A local average in the hard-core lattice gas on the PtS net

The infinite PtS net has sites A, B, C and D in each cell (x,y,z). The bonds are A–B, A–B(−1,0,0), A–D(0,0,−1), A–D(−1,0,−1), B–C, B–C(0,−1,0), C–D, C–D(0,1,0) and their translates, where a bare letter means cell 0. Each site holds n = 0 or 1 particles. The Boltzmann weight has a factor (1 − nᵢnⱼ) for each bond and (1/3)^nᵢ for each site. Bound ⟨nᵢ⟩ on site B, averaged over the lattice's symmetries, in any periodic Gibbs state.

Bounds are rounded outwards (lower ones down, upper ones up), and the gaps between them come from the printed numbers.

Averaging over lattice symmetries keeps a state Gibbs. In a Gibbs state any finite set of free sites has Boltzmann probabilities given its boundary (the Dobrushin–Lanford–Ruelle equations), but the boundary's distribution is unknown. So any quantity's average lies between its least and greatest conditional mean, and terms that average to zero by symmetry may be added to it first. The tables give these conditional means, with one boundary state for each distinct row of means, and in each ⟨X⟩ is the wanted average. Boundary states that break an exclusion, or leave the free sites no allowed state, cannot occur and are left out.

Let site 0 = B be free, with the boundary 1 = A, 2 = A(1,0,0), 3 = C, 4 = C(0,−1,0). Take X = n₀.
boundary | odds 0:1 | X
0000 | 3:1 | 1/4
0001 | 1:0 | 0
X is least at 0001, so ⟨X⟩ ≥ 0. X is greatest at 0000, so ⟨X⟩ ≤ 1/4.

Let sites 0 = B(−1,0,0) and 1 = A be free, with the boundary 2 = A(−1,0,0), 3 = C(−1,0,0), 4 = C(−1,−1,0), 5 = B, 6 = D(0,0,−1), 7 = D(−1,0,−1). Take X = n₀, Y = n₁, V = (n₂ + n₃ + n₄)/3 and W = (n₅ + n₆ + n₇)/3. By symmetry ⟨Y⟩ = ⟨V⟩ and ⟨X⟩ = ⟨W⟩.
boundary | odds 00:01:10 | X | Y | V | W | X − (6/7)(Y − V) + (3/14)(X − W) | X − (2/7)(Y − V) + (3/8)(X − W)
000000 | 3:1:1 | 1/5 | 1/5 | 0 | 0 | 1/14 | 0.218
000001 | 3:0:1 | 1/4 | 0 | 0 | 1/3 | 0.232 | 7/32
000011 | 3:0:1 | 1/4 | 0 | 0 | 2/3 | 0.161 | 0.094
000111 | 3:0:1 | 1/4 | 0 | 0 | 1 | 0.089 | −0.031
001000 | 3:1:0 | 0 | 1/4 | 1/3 | 0 | 1/14 | 0.024
001001 | 1:0:0 | 0 | 0 | 1/3 | 1/3 | 0.214 | −0.030
001011 | 1:0:0 | 0 | 0 | 1/3 | 2/3 | 0.143 | −0.155
001111 | 1:0:0 | 0 | 0 | 1/3 | 1 | 1/14 | −0.280
011000 | 3:1:0 | 0 | 1/4 | 2/3 | 0 | 0.357 | 0.119
011001 | 1:0:0 | 0 | 0 | 2/3 | 1/3 | 0.500 | 0.065
011011 | 1:0:0 | 0 | 0 | 2/3 | 2/3 | 0.429 | −0.060
011111 | 1:0:0 | 0 | 0 | 2/3 | 1 | 0.357 | −0.185
111000 | 3:1:0 | 0 | 1/4 | 1 | 0 | 0.643 | 0.214
111010 | 1:0:0 | 0 | 0 | 1 | 1/3 | 0.786 | 0.161
111110 | 1:0:0 | 0 | 0 | 1 | 2/3 | 0.714 | 0.036
X − (6/7)(Y − V) + (3/14)(X − W) is least at 000000, 001000 and 001111, so ⟨X⟩ ≥ 1/14. X − (2/7)(Y − V) + (3/8)(X − W) is greatest at 000001, so ⟨X⟩ ≤ 7/32.

Let sites 0 = A, 1 = B and 2 = A(1,0,0) be free, with the boundary 3 = B(−1,0,0), 4 = D(0,0,−1), 5 = D(−1,0,−1), 6 = C, 7 = C(0,−1,0), 8 = B(1,0,0), 9 = D(1,0,−1). Take X = n₁, Y = (n₀ + n₂)/2, V = (n₆ + n₇)/2 and W = (n₃ + n₈)/2. By symmetry ⟨Y⟩ = ⟨V⟩ and ⟨X⟩ = ⟨W⟩.
boundary | odds 000:001:010:100:101 | X | Y | V | W | X − (3/8)(Y − V) + (1/11)(X − W) | X − (1/4)(Y − V)
0000000 | 9:3:3:3:1 | 3/19 | 4/19 | 0 | 0 | 39/418 | 0.105
0000001 | 3:0:1:1:0 | 1/5 | 1/10 | 0 | 0 | 0.181 | 0.175
0000010 | 3:0:1:1:0 | 1/5 | 1/10 | 0 | 1/2 | 0.135 | 0.175
0000100 | 9:3:0:3:1 | 0 | 1/4 | 1/2 | 0 | 0.094 | 0.063
0000101 | 3:0:0:1:0 | 0 | 1/8 | 1/2 | 0 | 0.141 | 0.094
0000110 | 3:0:0:1:0 | 0 | 1/8 | 1/2 | 1/2 | 0.095 | 0.094
0001100 | 9:3:0:3:1 | 0 | 1/4 | 1 | 0 | 0.281 | 0.188
0001101 | 3:0:0:1:0 | 0 | 1/8 | 1 | 0 | 0.328 | 0.219
0001110 | 3:0:0:1:0 | 0 | 1/8 | 1 | 1/2 | 0.283 | 0.219
0010001 | 3:0:1:0:0 | 1/4 | 0 | 0 | 0 | 0.273 | 1/4
0010010 | 3:0:1:0:0 | 1/4 | 0 | 0 | 1/2 | 0.227 | 1/4
0010101 | 1:0:0:0:0 | 0 | 0 | 1/2 | 0 | 0.188 | 0.125
0010110 | 1:0:0:0:0 | 0 | 0 | 1/2 | 1/2 | 0.142 | 0.125
0011101 | 1:0:0:0:0 | 0 | 0 | 1 | 0 | 0.375 | 1/4
0011110 | 1:0:0:0:0 | 0 | 0 | 1 | 1/2 | 0.330 | 1/4
1000010 | 3:0:1:0:0 | 1/4 | 0 | 0 | 1 | 0.182 | 1/4
1000110 | 1:0:0:0:0 | 0 | 0 | 1/2 | 1 | 0.097 | 0.125
1001110 | 1:0:0:0:0 | 0 | 0 | 1 | 1 | 0.284 | 1/4
X − (3/8)(Y − V) + (1/11)(X − W) is least at 0000000, so ⟨X⟩ ≥ 39/418. X − (1/4)(Y − V) is greatest at 0010001, 0010010 and four other rows, so ⟨X⟩ ≤ 1/4.

Let sites 0 = D(−1,0,−1), 1 = B(−1,0,0) and 2 = A be free, with the boundary 3 = A(−1,0,0), 4 = C(−1,0,−1), 5 = C(−1,−1,−1), 6 = C(−1,0,0), 7 = C(−1,−1,0), 8 = B, 9 = D(0,0,−1). Take X = (n₀ + n₁)/2, Y = (n₈ + n₉)/2, V = n₂ and W = n₃. By symmetry ⟨X⟩ = ⟨Y⟩ and ⟨V⟩ = ⟨W⟩.
boundary | odds 000:001:010:100:110 | X | Y | V | W | X + (2/11)(X − Y) − (3/11)(V − W)
0000000 | 9:3:3:3:1 | 4/19 | 0 | 3/19 | 0 | 43/209
0000001 | 9:0:3:3:1 | 1/4 | 1/2 | 0 | 0 | 0.205
0000011 | 9:0:3:3:1 | 1/4 | 1 | 0 | 0 | 0.114
0000100 | 3:1:0:1:0 | 1/10 | 0 | 1/5 | 0 | 0.064
0000101 | 3:0:0:1:0 | 1/8 | 1/2 | 0 | 0 | 0.057
0000111 | 3:0:0:1:0 | 1/8 | 1 | 0 | 0 | −0.034
0010100 | 3:1:0:0:0 | 0 | 0 | 1/4 | 0 | −0.068
0010101 | 1:0:0:0:0 | 0 | 1/2 | 0 | 0 | −0.091
0010111 | 1:0:0:0:0 | 0 | 1 | 0 | 0 | −0.182
1000000 | 3:1:0:0:0 | 0 | 0 | 1/4 | 1 | 0.205
1000001 | 1:0:0:0:0 | 0 | 1/2 | 0 | 1 | 0.182
1000011 | 1:0:0:0:0 | 0 | 1 | 0 | 1 | 0.091
X is least at 0010100, 0010101 and four other rows, so ⟨X⟩ ≥ 0. X + (2/11)(X − Y) − (3/11)(V − W) is greatest at 0000000, so ⟨X⟩ ≤ 43/209.

Using every such identity gives a linear program for the boundary states' probabilities. Each row below adds one set of free sites, which replaces any that it contains. Gaps are relative to |⟨nᵢ⟩|, which is 0.143 at the last row's midpoint.
region added | unknowns | ⟨nᵢ⟩ ≥ | ⟨nᵢ⟩ ≤ | gap | time
each single site | 13 | 0.000 | 0.250 | 175% | <0.01 s
B(−1,0,0), A | 36 | 0.124 | 0.149 | 17% | 0.01 s
D(−1,0,−1), B(−1,0,0), A | 48 | 0.131 | 0.149 | 13% | 0.01 s
A, B, A(1,0,0) | 108 | 0.133 | 0.149 | 11% | 0.03 s
D(0,0,−1), A, B, A(1,0,0) | 58 | 0.133 | 0.149 | 11% | 0.01 s
D(−1,0,−1), D(0,0,−1), B(−1,0,0), A, B | 226 | 0.1395 | 0.1485 | 6.3% | 0.07 s
D(−1,0,−1), D(0,0,−1), B(−1,0,0), A, B, A(1,0,0) | 576 | 0.1396 | 0.1453 | 4.0% | 0.5 s
D(0,0,−1), D(1,0,−1), A, B, A(1,0,0), B(1,0,0), A(2,0,0) | 592 | 0.1399 | 0.1453 | 3.8% | 0.4 s

In row 5, the range is [0.000, 0.251] from one region and its own symmetries alone, [0.110, 0.181] with identities between single sites and [0.133, 0.149] with those between pairs. With the weight (1/3)^(nᵢ) changed to w^(nᵢ), row 5 gives [0.078, 0.081] at w = 1/8, [0.103, 0.110] at w = 1/5, [0.157, 0.185] at w = 1/2 and [0.173, 0.214] at w = 2/3.